Local energies for the transverse-field Ising model on a trigonal bipyramid

The bonds ⟨ij⟩ are 1–2, 1–3, 1–4, 1–5, 2–3, 2–4, 2–5, 3–4, 3–5. With Pauli matrices, H = Σ J ZᵢZⱼ − Σ h Xᵢ. Enclose the lowest eigenvalue E₀ for
  (a) J = −1; h = 1
  (b) J = −2 on 1–2, 1–3, 2–3 and 1 elsewhere; h = 4
  (c) J = −3; h = 4

Bounds are rounded outwards (lower ones down, upper ones up). Percentages come from the rounded numbers as printed.

(a) No off-diagonal element is positive, so by Perron–Frobenius some ground state is nonnegative and has every symmetry. Up to the site permutations (1 2 3), (1 2) and (4 5), and flipping all spins, the amplitudes (with their weights) are ψ₁ on ↑↑↑↑↑ (2), ψ₂ on ↓↑↑↑↑ (6), ψ₃ on ↑↑↑↓↑ (4), ψ₄ on ↓↓↑↑↑ (6), ψ₅ on ↓↑↑↓↑ (12), ψ₆ on ↑↑↑↓↓ (2). The weight w counts the configurations that share an amplitude. H is symmetric for the squared norm Σ wψ², and ⟨H⟩ = Σ wψ(Hψ)/Σ wψ². On the amplitudes, H acts as
  (Hψ)₁ = −9ψ₁ − 3ψ₂ − 2ψ₃
  (Hψ)₂ = −ψ₁ − ψ₂ − 2ψ₄ − 2ψ₅
  (Hψ)₃ = −ψ₁ − 3ψ₃ − 3ψ₅ − ψ₆
  (Hψ)₄ = −2ψ₂ + 3ψ₄ − 2ψ₅ − ψ₆
  (Hψ)₅ = −ψ₂ − ψ₃ − ψ₄ − ψ₅
  (Hψ)₆ = −2ψ₃ − 3ψ₄ + 3ψ₆
The row sums are −14, −6, −8, −2, −4, −2, so E₀ ≥ −14 (Gershgorin).

For any positive ψ, the lowest level is a weighted average of the entry-by-entry ratios Hψ/ψ, as the overlap of ψ with that nonnegative ground state shows. So the least ratio is a lower bound (Barta), while ⟨H⟩ is an upper bound. ψ = (5, 1, 2, 1, 1, 1) gives Hψ = (−52, −10, −15, −2, −5, −4), with ratios −10.4, −10, −7.5, −2, −5, −4. The least gives E₀ ≥ −52/5 = −10.4, and ⟨H⟩ = (−520 − 60 − 120 − 12 − 60 − 8)/(50 + 6 + 16 + 6 + 12 + 2) = −195/23 ≤ −8.4782.

ψ = (20, 3, 4, 1, 1, 1) gives Hψ = (−197, −27, −36, −6, −9, −8), with ratios −9.85, −9, −9, −6, −9, −8. The least gives E₀ ≥ −9.85, and ⟨H⟩ = (−7880 − 486 − 576 − 36 − 108 − 16)/(800 + 54 + 64 + 6 + 12 + 2) = −4551/469 ≤ −9.7036.

ψ = (75, 10, 13, 3, 3, 3) gives Hψ = (−731, −97, −126, −20, −29, −26), with ratios of about −9.75, −9.7, −9.69, −6.67, −9.67, −8.67. The least gives E₀ ≥ −731/75 ≥ −9.7467, and ⟨H⟩ = (−109650 − 5820 − 6552 − 360 − 1044 − 156)/(11250 + 600 + 676 + 54 + 108 + 18) ≤ −9.7262.

Hence −9.7467 ≤ E₀ ≤ −9.7262, a gap of 2.8% of the trial energy's depth below the best unsymmetrized configuration (at −9). Numerically (uncertified) E₀ ≈ −9.7302, so the lower bound has 80% of the slack.

(b) Now
  (Hψ)₁ = −12ψ₂ − 8ψ₃
  (Hψ)₂ = −4ψ₁ + 4ψ₂ − 8ψ₄ − 8ψ₅
  (Hψ)₃ = −4ψ₁ − 6ψ₃ − 12ψ₅ − 4ψ₆
  (Hψ)₄ = −8ψ₂ − 8ψ₅ − 4ψ₆
  (Hψ)₅ = −4ψ₂ − 4ψ₃ − 4ψ₄ − 6ψ₅
  (Hψ)₆ = −8ψ₃ − 12ψ₄ − 12ψ₆
The row sums are −20, −16, −26, −20, −18, −32, so E₀ ≥ −32.

ψ = (2, 2, 3, 2, 2, 4) gives Hψ = (−48, −32, −66, −48, −40, −96), with ratios −24, −16, −22, −24, −20, −24. The least gives E₀ ≥ −24, and ⟨H⟩ = (−192 − 384 − 792 − 576 − 960 − 768)/(8 + 24 + 36 + 24 + 48 + 32) = −918/43 ≤ −21.3488.

ψ = (7, 5, 10, 7, 6, 16) gives Hψ = (−140, −112, −224, −152, −124, −356), with ratios of about −20, −22.4, −22.4, −21.71, −20.67, −22.25. The least gives E₀ ≥ −112/5 = −22.4, and ⟨H⟩ = (−1960 − 3360 − 8960 − 6384 − 8928 − 11392)/(98 + 150 + 400 + 294 + 432 + 512) ≤ −21.7306.

ψ = (33, 25, 51, 35, 28, 84) gives Hψ = (−708, −536, −1110, −760, −612, −1836), with ratios of about −21.45, −21.44, −21.76, −21.71, −21.86, −21.86. The least gives E₀ ≥ −153/7 ≥ −21.8572, and ⟨H⟩ = (−46728 − 80400 − 226440 − 159600 − 205632 − 308448)/(2178 + 3750 + 10404 + 7350 + 9408 + 14112) ≤ −21.7628.

Hence −21.8572 ≤ E₀ ≤ −21.7628, a gap of 0.97% of the trial energy's depth below the best unsymmetrized configuration (at −12). Numerically E₀ ≈ −21.7638, so the lower bound has 99% of the slack.

(c) Now
  (Hψ)₁ = −27ψ₁ − 12ψ₂ − 8ψ₃
  (Hψ)₂ = −4ψ₁ − 3ψ₂ − 8ψ₄ − 8ψ₅
  (Hψ)₃ = −4ψ₁ − 9ψ₃ − 12ψ₅ − 4ψ₆
  (Hψ)₄ = −8ψ₂ + 9ψ₄ − 8ψ₅ − 4ψ₆
  (Hψ)₅ = −4ψ₂ − 4ψ₃ − 4ψ₄ − 5ψ₅
  (Hψ)₆ = −8ψ₃ − 12ψ₄ + 9ψ₆
The row sums are −47, −23, −29, −11, −17, −11, so E₀ ≥ −47.

ψ = (6, 2, 2, 1, 1, 1) gives Hψ = (−202, −46, −58, −19, −25, −19), with ratios of about −33.67, −23, −29, −19, −25, −19. The least gives E₀ ≥ −101/3 ≥ −33.6667, and ⟨H⟩ = (−2424 − 552 − 464 − 114 − 300 − 38)/(72 + 24 + 16 + 6 + 12 + 2) = −973/33 ≤ −29.4848.

ψ = (20, 4, 5, 2, 2, 2) gives Hψ = (−628, −124, −157, −38, −54, −46), with ratios −31.4, −31, −31.4, −19, −27, −23. The least gives E₀ ≥ −157/5 = −31.4, and ⟨H⟩ = (−25120 − 2976 − 3140 − 456 − 1296 − 184)/(800 + 96 + 100 + 24 + 48 + 8) = −8293/269 ≤ −30.8289.

ψ = (81, 15, 19, 5, 6, 6) gives Hψ = (−2519, −457, −591, −147, −186, −158), with ratios of about −31.10, −30.47, −31.11, −29.4, −31, −26.33. The least gives E₀ ≥ −591/19 ≥ −31.1053, and ⟨H⟩ = (−408078 − 41130 − 44916 − 4410 − 13392 − 1896)/(13122 + 1350 + 1444 + 150 + 432 + 72) ≤ −31.0091.

Hence −31.1053 ≤ E₀ ≤ −31.0091, a gap of 2.4% of the trial energy's depth below the best unsymmetrized configuration (at −27). Numerically E₀ ≈ −31.0146, so the lower bound has 94% of the slack.